Certifying the spin gap of an acyclic C₁₂H₁₄ non-Kekulé diradical in the Hubbard model

The molecule is C₁₂H₁₄, with the SMILES [CH2]C(=C)C(=C)C=CC([CH2])=CC=C. Its 12 carbons, numbered in that order, have one π orbital each, and the 11 bonds are 1–2–3, 4–5, 6–7–8–9, 10–11–12, 2–4, 4–6 and 8–10. The Hamiltonian is H = −t Σ hᵢⱼ + U Σ nᵢ↑nᵢ↓, where hᵢⱼ = Σσ (c†ᵢσ cⱼσ + h.c.) hops along a bond. Here t = 1 and U = 3, so energies are in units of t.

For 12 π electrons in this finite lattice model, E(S) is the lowest energy with total spin S. Which spin lies lowest, and by how much?

Bounds are rounded outwards (lower ones down, upper ones up). Gaps and ratios come from the rounded numbers.

The Hückel levels are ±2.125, ±1.885, ±1.309, ±1, ±0.467 and 0 (twice), so 12 free electrons leave an open shell, with two in the two orbitals at 0. That level is spanned by |1⟩ − |3⟩ and |9⟩ − |10⟩ + |12⟩, which share no atom. Atoms 1, 3, 4, 7, 9, 10 and 12 form one sublattice, against five in the other, so Lieb's theorem gives S = 1, but not the size of the gap. The table has the first four of the seven possible spins.

S | multiplets | free electrons | E(S) ≤ (Lanczos vector)
0 | 226,512 | −13.57 | −7.3878
1 | 382,239 | −13.57 | −7.3985
2 | 196,625 | −12.64 | −6.9233
3 | 44,044 | −10.64 | −5.8131

The trial states suggest Δ = E(0) − E(1) ≈ 0.0107, but a positive lower bound on Δ needs a lower bound on E(0) above −7.3985. We minimize ⟨H⟩ over moments for which ⟨A†B⟩ is a positive semidefinite matrix, and verify the dual solution in interval arithmetic. The sector enters as ⟨A†Z⟩ = 0 for Z = Σnᵢ − 12 and the total Sᶻ − S and S⁺, which annihilate a multiplet's top state. Moments are averaged over particle–hole conjugation and the symmetry (1↔3). Rung 0 draws A and B from 1, cᵢσ, nᵢ, nᵢ↑nᵢ↓, cᵢ↑cᵢ↓ and the spins Sᵢ, and each later rung adds a family, all together with adjoints, spin-rotated images and i ↔ j.

rung | added | moments | seconds | E(0) ≥ | E(1) ≥ | Δ ≥ | Δ ≤
0 | – | 265 and 469 | 0.5 | −13.5720 | −13.5720 | −6.1735 | 6.1842
1 | nᵢ↓cᵢ↑ on the 12 atoms | 346 and 636 | 0.8 | −8.3485 | −8.1282 | −0.9500 | 0.7404
2 | Sᶻᵢcⱼ↑ + S⁻ᵢcⱼ↓ on the 11 bonds | 608 and 1195 | 2.1 | −7.7839 | −7.6750 | −0.3854 | 0.2872
3 | Sᶻᵢcₖ↑ + S⁻ᵢcₖ↓ on the 13 pairs i, k two bonds apart | 1120 and 2264 | 11 | −7.5654 | −7.5374 | −0.1669 | 0.1496
4 | nᵢcⱼ↑ on the 11 bonds | 1665 and 3417 | 34 | −7.5529 | −7.5253 | −0.1544 | 0.1375
5 | c†ᵢσ cⱼσ′ and cᵢσ cⱼσ′ on the 11 bonds | 1949 and 4070 | 52 | −7.5491 | −7.5203 | −0.1506 | 0.1325

No rung proves Δ > 0: the last leaves 0.1613 between the bounds on E(0), which is 15 times the expected gap. The differences of each rung's two lower bounds, −0.2203, −0.1089, −0.0280, −0.0276 and −0.0288 from rung 1 on, are only estimates, and rungs 1, 2, 3, 4 and 5 have the sign opposite to the trial states'.

Fixing Sᶻ = 0 alone could never prove this order, since the triplet has such a component too. At rung 2 the bound with no condition on the spin is −7.7923, against −7.7839 for S = 0.

Some uncertified moments at rung 5, beside the symmetry-averaged trial states', are:

moment | S = 0, optimum | S = 0, trial | S = 1, optimum | S = 1, trial
⟨Sᶻ₁⟩ | 0.000 | 0.000 | 0.292 | 0.304
⟨Sᶻ₂⟩ | 0.000 | 0.000 | −0.086 | −0.095
⟨Sᶻ₄⟩ | 0.000 | 0.000 | 0.035 | 0.049
⟨Sᶻ₅⟩ | 0.000 | 0.000 | −0.032 | −0.084
⟨Sᶻ₆⟩ | 0.000 | 0.000 | −0.033 | −0.059
⟨Sᶻ₇⟩ | 0.000 | 0.000 | 0.051 | 0.061
⟨Sᶻ₈⟩ | 0.000 | 0.000 | −0.061 | −0.082
⟨Sᶻ₉⟩ | 0.000 | 0.000 | 0.226 | 0.236
⟨h₁₂⟩ | 1.099 | 1.113 | 1.100 | 1.110
⟨h₂₄⟩ | 0.707 | 0.639 | 0.699 | 0.657
⟨h₄₅⟩ | 1.306 | 1.384 | 1.296 | 1.360
⟨h₄₆⟩ | 0.829 | 0.758 | 0.841 | 0.776
⟨h₆₇⟩ | 1.350 | 1.385 | 1.334 | 1.371
⟨h₇₈⟩ | 0.811 | 0.737 | 0.820 | 0.755
⟨h₈₉⟩ | 1.134 | 1.211 | 1.132 | 1.198
⟨h₈,₁₀⟩ | 0.973 | 0.921 | 0.957 | 0.925
electrons per orbital at −1.000 | 1.799 | 1.787 | 1.794 | 1.788
electrons per orbital at −0.467 | 1.662 | 1.694 | 1.641 | 1.673
electrons per orbital at 0.000 | 1.000 | 1.000 | 1.000 | 1.000
electrons per orbital at 0.467 | 0.338 | 0.306 | 0.359 | 0.327

For other values of U the first rungs give these lower bounds on Δ.

U | E(1) ≤ | E(0) ≤ | difference | rung 1 | rung 2 | rung 3
1 | −11.032 | −11.031 | 0.001 | −0.337 | −0.126 | −0.059
2 | −8.989 | −8.983 | 0.006 | −0.685 | −0.271 | −0.123
4 | −6.183 | −6.170 | 0.013 | −1.112 | −0.453 | −0.188
8 | −3.551 | −3.539 | 0.012 | −1.143 | −0.437 | −0.146
16 | −1.852 | −1.845 | 0.007 | −0.769 | −0.269 | −0.066